A quantum dot of 17 unit cubes in two layers

Layer 1:
· · · · ·
· · · A ·
· B C D E
F G H I J

Layer 2:
· · · K ·
· · · L ·
· · · M N
O P · Q ·

Layers are stacked along z, with x to the right and y up the page. Bound the lowest eigenvalue λ of the continuum −∇² in the union of A to Q, with ψ = 0 on its surface. Where is the coarse lower bound's slack?

Bounds are rounded outwards (lower ones down, upper ones up). Gaps come from the printed bounds.

Enlarging the dot lowers λ, so the enclosing 5×4×2 box gives λ ≥ π²(1/25 + 1/16 + 1/4) ≥ 3.479. The ball of the same volume 17, with a radius just under 1.5951, lies lower too (Faber–Krahn), so λ ≥ π²/1.5951² ≥ 3.879. Along a wall-to-wall chord of length ℓ, the kinetic energy is at least π²/ℓ² per unit probability. Summed over the axis-parallel chords through a point, 1/ℓ² is 1/25 + 1/9 + 1/4 = 361/900 in I; 1/16 + 1/9 + 1/4 = 61/144 in D; 1/25 + 1/4 + 1/4 = 27/50 in G; 1/16 + 1/4 + 1/4 = 9/16 in E and M; 1/25 + 1/4 + 1 = 129/100 in F, H and J; 1/16 + 1/4 + 1 = 21/16 in B, C, L and Q; and no less in A, K, N, O and P. So λ ≥ 361π²/900 ≥ 3.958.

A plane section, which costs at least its own lowest level (certified separately), can replace two of the chords. Each cube then pays for its section and for the chord normal to it.

normal | sections and their lower bounds | a cheapest cube | λ ≥
x | ADIKLMQ 3.49; BGP, EJN 9.58; CH, FO 12.33 | I: 3.49 + π²/25 | 3.88
y | FGHIJOPQ, BCDEMN 4.69; AL 12.33; K 19.73 | M: 4.69 + π²/16 | 5.30
z | ABCDEFGHIJ 2.86; KLMNQ 8.03; OP 12.33 | A: 2.86 + π²/4 | 5.32

The inscribed 4×2×1 box BCDEGHIJ gives λ ≤ 21π²/16 ≤ 12.96. A better trial state mixes the normalized ground states of four boxes, each extended by zero: u₁ on BCDEGHIJ (4×2×1, level 12.96), u₂ on ADILMQ (1×3×2, level 13.44), u₃ on DEMN (2×1×2, level 14.81) and u₄ on KLMQ (1×4×1, level 20.36). Where they overlap, (∫uᵢuⱼ, ∫∇uᵢ·∇uⱼ) is (0.281, 1.18) for u₁u₂; (0.216, 1.21) for u₁u₃; (0.429, 2.60) for u₂u₃; (0.535, 6.92) for u₂u₄; (0.209, 1.15) for u₃u₄. These are rounded to the safe side, and ψ = 10u₁ + 10u₂ + 6u₃ − u₄ has ∫ψ² ≥ 357.392 and ∫|∇ψ|² ≤ 3734.52, so λ ≤ 10.45.

Hersch's method gives each shared face its own number p, and adds p∫ψ² over that face to the energy on one side and −p∫ψ² on the other, which changes nothing in total. Each cube then separates into intervals with these Robin coefficients at their ends (∞ at walls), and λ is at least the lowest cube's level. The table gives each interval's two coefficients and its ground state, with rounded constants and coordinates measured within the cube, and adds up the exact levels, each rounded down.

cube | x ends: ground state | y | z | level ≥
A | (∞, ∞): sin(πx) | (−2.2, ∞): sinh(2.14(1−y)) | (∞, 0.2): sin(1.69z) | 9.86 − 4.58 + 2.85 = 8.13
B | (∞, −1.7): sinh(1.55x) | (−0.8, ∞): sin(0.759(1−y)) | (∞, ∞): sin(πz) | −2.42 + 0.57 + 9.86 = 8.01
C | (1.7, −2.2): cosh(2.21x + 1.0) | (0.4, ∞): sin(1.79(1−y)) | (∞, ∞): sin(πz) | −4.88 + 3.20 + 9.86 = 8.18
D | (2.2, 1): cos(1.54x − 0.96) | (0.6, 2.2): sin(1.41(1−y) + 0.57) | (∞, 0.7): sin(1.92z) | 2.36 + 1.97 + 3.68 = 8.01
E | (−1, ∞): (1−x) | (1.3, ∞): sin(2.12(1−y)) | (∞, 0.8): sin(1.96z) | 4.49 + 3.83 = 8.32
F | (∞, −2.1): sinh(2.03x) | (∞, ∞): sin(πy) | (∞, 0.1): sin(1.63z) | −4.12 + 9.86 + 2.66 = 8.40
G | (2.1, −1.3): sinh(1.25x + 0.68) | (∞, 0.8): sin(1.96y) | (∞, 2.6): sin(2.40z) | −1.56 + 3.83 + 5.74 = 8.01
H | (1.3, −1.8): cosh(1.82x + 0.90) | (∞, −0.4): sin(1.26y) | (∞, ∞): sin(πz) | −3.30 + 1.59 + 9.86 = 8.15
I | (1.8, 1.2): cos(1.53x − 0.87) | (∞, −0.6): sin(1.05y) | (∞, 1.4): sin(2.15z) | 2.34 + 1.10 + 4.61 = 8.05
J | (−1.2, ∞): sinh(0.790(1−x)) | (∞, −1.3): sinh(0.978y) | (∞, ∞): sin(πz) | −0.63 − 0.96 + 9.86 = 8.27
K | (∞, ∞): sin(πx) | (−3.4, ∞): sinh(3.39(1−y)) | (∞, ∞): sin(πz) | 9.86 − 11.51 + 9.86 = 8.21
L | (∞, ∞): sin(πx) | (−1.9, 3.4): sinh(1.87(1−y) + 0.62) | (−0.2, ∞): sin(1.43(1−z)) | 9.86 − 3.52 + 2.05 = 8.39
M | (∞, 1.7): sin(2.22x) | (1.1, 1.9): cos(1.52y − 0.63) | (−0.7, ∞): sin(0.921(1−z)) | 4.94 + 2.31 + 0.84 = 8.09
N | (−1.7, ∞): sinh(1.55(1−x)) | (∞, ∞): sin(πy) | (−0.8, ∞): sin(0.759(1−z)) | −2.42 + 9.86 + 0.57 = 8.01
O | (∞, −2): sinh(1.92x) | (∞, ∞): sin(πy) | (−0.1, ∞): sin(1.50(1−z)) | −3.67 + 9.86 + 2.26 = 8.45
P | (2, ∞): sin(2.29(1−x)) | (∞, ∞): sin(πy) | (−2.6, ∞): sinh(2.57(1−z)) | 5.23 + 9.86 − 6.61 = 8.48
Q | (∞, ∞): sin(πx) | (∞, −1.1): sinh(0.553y) | (−1.4, ∞): sinh(1.14(1−z)) | 9.86 − 0.31 − 1.31 = 8.24

Hence λ ≥ 8.01, set by B, D, G and N, which beats the planes' 5.32. Subdividing tightens this. Each row below uses the optimal p on its grid for the lower bound, and Rayleigh–Ritz with piecewise triquadratic functions for the upper one. Graded parts grow as 1:3:5 from both ends.

parts per side | numbers p | functions | lower | upper | gap/upper | time
1 | 23 | 47 | 8.11 | 9.26 | 12% | 10 ms
2 equal | 296 | 687 | 8.29 | 9.07 | 8.6% | 60 ms
4 equal | 2816 | 7007 | 8.58 | 8.98 | 4.5% | 0.6 s
4 graded | 2816 | 7007 | 8.69 | 8.95 | 2.9% | 0.6 s
6 graded | 10008 | 25487 | 8.80 | 8.94 | 1.6% | 5.3 s

With undivided cubes, the best p makes all 17 levels equal, and their Lagrange multipliers act as probabilities. On the best trial state the 17 inequalities have a total slack of 8.94 − 8.11 ≈ 0.83. The shares, uncertified, are:

cube | multiplier | trial probability | slack
D | 33.9% | 36.9% | 32.5%
M | 19.0% | 18.3% | 20.1%
I | 14.5% | 15.4% | 16.4%
E | 9.4% | 9.4% | 12.3%
Q | 4.7% | 4.4% | 3.7%
N | 5.0% | 4.0% | 3.6%
J | 3.3% | 2.9% | 3.7%
C | 3.1% | 2.6% | 3.5%
A | 2.6% | 2.4% | 1.6%
L | 2.2% | 1.8% | 1.2%
H | 2.1% | 1.8% | 1.2%
the other six together | 0.2% | 0.1% | 0.2%